Anticommutation bounds for the Kitaev model in a field on a 10-site fragment of the square lattice

With Pauli matrices X, Y, Z on 10 sites, H is the sum of
XᵢXⱼ on i–j = 1–2, 3–4, 6–7, 8–9
YᵢYⱼ on i–j = 2–7, 3–8, 5–6, 9–10
ZᵢZⱼ on i–j = 1–6, 2–3, 4–9, 7–8
−2Zᵢ on every site
Bound its lowest eigenvalue E₀.

Bounds, including those on the stars' eigenvalues, are rounded outwards (lower ones down, upper ones up). Percentages come from the printed bounds.

The 22 terms alone give E₀ ≥ −12×1 − 10×2 = −32. If strings P anticommute in pairs, (Σ cP)² = Σ c². Split H into such groups, and add up their minima:
  X₁X₂ + Y₂Y₇ − 2Z₂ ≥ −√6
  X₃X₄ + Y₃Y₈ − 2Z₃ ≥ −√6
  X₆X₇ + Y₅Y₆ − 2Z₆ ≥ −√6
  X₈X₉ + Y₉Y₁₀ − 2Z₉ ≥ −√6
  the 10 terms left, one by one, ≥ −16
So E₀ ≥ −4×√6 − 4×1 − 6×2 ≥ −25.798.

Halving some terms between two groups does better:
  0.5X₁X₂ + 0.5Y₂Y₇ − 2Z₂ ≥ −√4.5
  0.5X₁X₂ − 2Z₁ ≥ −√4.25
  0.5X₃X₄ + 0.5Y₃Y₈ − 2Z₃ ≥ −√4.5
  0.5X₃X₄ − 2Z₄ ≥ −√4.25
  0.5X₆X₇ + 0.5Y₂Y₇ − 2Z₇ ≥ −√4.5
  0.5X₆X₇ + 0.5Y₅Y₆ − 2Z₆ ≥ −√4.5
  0.5X₈X₉ + 0.5Y₃Y₈ − 2Z₈ ≥ −√4.5
  0.5X₈X₉ + 0.5Y₉Y₁₀ − 2Z₉ ≥ −√4.5
  0.5Y₅Y₆ − 2Z₅ ≥ −√4.25
  0.5Y₉Y₁₀ − 2Z₁₀ ≥ −√4.25
  the 4 terms left, one by one, ≥ −4
So E₀ ≥ −6×√4.5 − 4×√4.25 − 4×1 ≥ −24.975.

Or split H into stars, each with the field on a site and half of each of its bonds. Their lowest eigenvalues are at least −2.55 for {1,4}, −2.599 for {2,3,6,7,8,9} and −2.062 for {5,10}, so E₀ ≥ −24.818.

From above, take a stabilizer state with Z₁ = Z₂ = Z₃ = Z₄ = Z₅ = Z₆ = Z₇ = Z₈ = Z₉ = Z₁₀ = +1. Then Z₁Z₆ = Z₁·Z₆ = +1 (frustrated), Z₂Z₃ = Z₂·Z₃ = +1 (frustrated), Z₄Z₉ = Z₄·Z₉ = +1 (frustrated) and Z₇Z₈ = Z₇·Z₈ = +1 (frustrated). The other 8 terms average 0, as each anticommutes with one of these (X₁X₂ with Z₁, X₃X₄ with Z₃, X₆X₇ with Z₆, X₈X₉ with Z₈, Y₂Y₇ with Z₂, Y₃Y₈ with Z₃, Y₅Y₆ with Z₅, Y₉Y₁₀ with Z₉). So E₀ ≤ −10×2 + 4×1 = −16.

Diagonalization certifies −17.57924 ≤ E₀ ≤ −17.57923. Relative to that upper bound, the groups are 42% off, the stars 41% and the stabilizer state 9.0%. A moment bound minimizes ⟨H⟩ requiring only ⟨O†O⟩ ≥ 0, for O in the span of 1 and:
  the 30 single Paulis (50 moments after symmetry): E₀ ≥ −19.240, 9.4% off
  the 22 terms, knowing only which anticommute (Lovász): E₀ ≥ −24.791, 41% off
  the terms, with their true products (108 moments): E₀ ≥ −17.672, 0.53% off
  + all strings on a site or bond (480 moments, 0.4 s): E₀ ≥ −17.5815, 0.013% off
  + products of touching terms (654 moments, 0.8 s): E₀ ≥ −17.57974, 0.0029% off
  + products of any two terms (2531 moments, 24 s): E₀ ≥ −17.57924, <0.001% off

Uncertified means of each type of term:
term | Lovász | last relaxation | a ground state
XX | −0.196 | −0.377 | −0.377
YY | −0.193 | −0.322 | −0.322
ZZ | −0.964 | 0.757 | 0.757
Z | 0.969 | 0.891 | 0.891